When do the charges 2 and −5 bind the state (1,1,1)?

An electron in ℝ³ has H = −½Δ − 2/r_A + 5/r_B in atomic units, with A and B fixed R apart. In ξ = (r_A+r_B)/R and η = (r_B−r_A)/R, that state has axial angular momentum m = 1, one node in ξ and one node in η. We enclose the critical distance R* beyond which its energy E is negative.

Bounds are rounded outwards (lower ones down, upper ones up). Gaps and percentages come from the printed bounds, and the last table's shares are rounded down.

Far apart it is A's n = 4 parabolic state with n₁ = 1 and n₂ = 1, and E ≈ −1/8 + 5/R, whose first two terms cancel at R = 40. By scaling, a level once bound stays so as R grows. At zero energy, 2r_Ar_B·H splits into X = −∂(ξ²−1)∂ + 1/(ξ²−1) + 3Rξ and Y = −∂(1−η²)∂ + 1/(1−η²) − 7Rη. The state is bound exactly when X's second eigenvalue α and Y's second β have α + β < 0.
Put κ² = 6R and x = κ(ξ−1). Expand in Laguerre functions, f = √x e^(−x/2) Σ cₖLₖ⁽¹⁾(x), whose squared norms go as the binomials C(k+1,1). X is the diagonal κ(2k+2) + κ²/2 + ¼, plus D†D with D = x d/dx + ½, minus 0.5κ/(x+2κ). D†D is a sum of squares, Σ ¼C(k+1,1)[k·cₖ₋₁ − (k+2)cₖ₊₁]². The last term is −1/4 plus more squares, since f²x/(x+2κ) is the minimum of (f−d)² + xd²/(2κ) over a second series d with coefficients dₖ. On series Σ (2l+1)uₗPₗ⁽¹⁾(η) of associated Legendre functions, Y has the form Σ C(l+1,2)[(2l+1)(l²+l−7R)uₗ² + 7R(l+2)(uₗ−uₗ₊₁)²]. Dropping squares lowers every eigenvalue, setting coefficients to zero raises it, and the negative pivots of Gaussian elimination count a form's negative eigenvalues. Forms are shown rounded, but their pivots come from the exact ones.

Take κ = 14.7, so R = 36.015, and drop the squares that reach k ≥ 3 or l ≥ 13. X − 165 leaves a tail ≥ 60.6 and
−27.56c₀² + 3.69c₁² + 93.74c₂² + 0.25(2c₁)² + 0.5(c₀ − 3c₂)² + 0.25(c₀ − d₀)² + 0.5(c₁ − d₁)² + 0.75(c₂ − d₂)² + 0.01701(d₀ − d₁)² + 0.05102(d₁ − d₂)²,
with the pivots 0.267 (d₀), −27.0 (c₀), 0.567 (d₁), 4.75 (c₁), 0.796 (d₂), 98.4 (c₂), so α ≥ 165. Y + 165 leaves a tail ≥ 94.8 and this matrix:
l | diagonal | to l+1 | pivot
1 | 501 | −756.3 | 501
2 | 2565 | −3025 | 1423
3 | 7434 | −7563 | 1004
4 | 16650 | −15126 | −40349
5 | 32175 | −26471 | 37846
6 | 56511 | −42354 | 37996
7 | 92820 | −63530 | 45609
8 | 145044 | −90758 | 56550
9 | 218025 | −124792 | 72366
10 | 317625 | −166389 | 102427
11 | 450846 | −216306 | 180552
12 | 350651 | – | 91512
With one negative pivot, β ≥ −165, so R* ≥ 36.015.

Take κ = 15.5, so R = 961/24, and zero the coefficients with k ≥ 3 or l ≥ 13. X − 185 leaves the form
−33.88c₀² − 5.75c₁² + 84.38c₂² + 0.25(2c₁)² + 0.5(c₀ − 3c₂)² + 0.75(2c₁)² + (3c₂)² + 0.25(c₀ − d₀)² + 0.5(c₁ − d₁)² + 0.75(c₂ − d₂)² + 0.01613(d₀ − d₁)² + 0.04839(d₁ − d₂)² + 0.09677d₂²,
with the pivots 0.266 (d₀), −33.4 (c₀), 0.564 (d₁), −1.69 (c₁), 0.892 (d₂), 98.1 (c₂), so α < 185. Y + 185 leaves this matrix:
l | diagonal | to l+1 | pivot
1 | 561 | −840.9 | 561
2 | 2865 | −3364 | 1605
3 | 8274 | −8409 | 1224
4 | 18450 | −16818 | −39333
5 | 35475 | −29431 | 42666
6 | 61971 | −47089 | 41670
7 | 101220 | −70634 | 48007
8 | 157284 | −100905 | 53360
9 | 235125 | −138744 | 44311
10 | 340725 | −184993 | −93703
11 | 481206 | −240490 | 846424
12 | 664950 | – | 596621
With 2 negative pivots, β < −185, so R* < 961/24.

With R tuned, longer cuts close in on R*:
Laguerre terms | Legendre terms | R* ≥ | R* < | gap/R* | time
3 | 3 | 14.4 | none | – | 20 ms
3 | 6 | 26 | 107 | 212% | 20 ms
3 | 9 | 33.2 | 40.9 | 20% | 30 ms
3 | 12 | 37.41 | 38.38 | 2.5% | 30 ms
4 | 15 | 38.2933 | 38.2970 | 0.0097% | 30 ms
6 | 18 | 38.296600 | 38.296613 | 3.4×10⁻⁵% | 50 ms
The estimate 40 was 4.4% too large.

Past 38.3, separation at E < 0 encloses the energy:
R | E | share of −1/8, at least | large-R series
42 | [−0.0124, −0.0100] | 8.0% | −0.00595
50 | [−0.0273, −0.0272] | 21% | −0.0250
61 | [−0.0442, −0.0441] | 35% | −0.0430
77 | [−0.0606, −0.0605] | 48% | −0.0601
110 | [−0.0798, −0.0797] | 63% | −0.0795
190 | [−0.0988, −0.0987] | 78% | −0.0987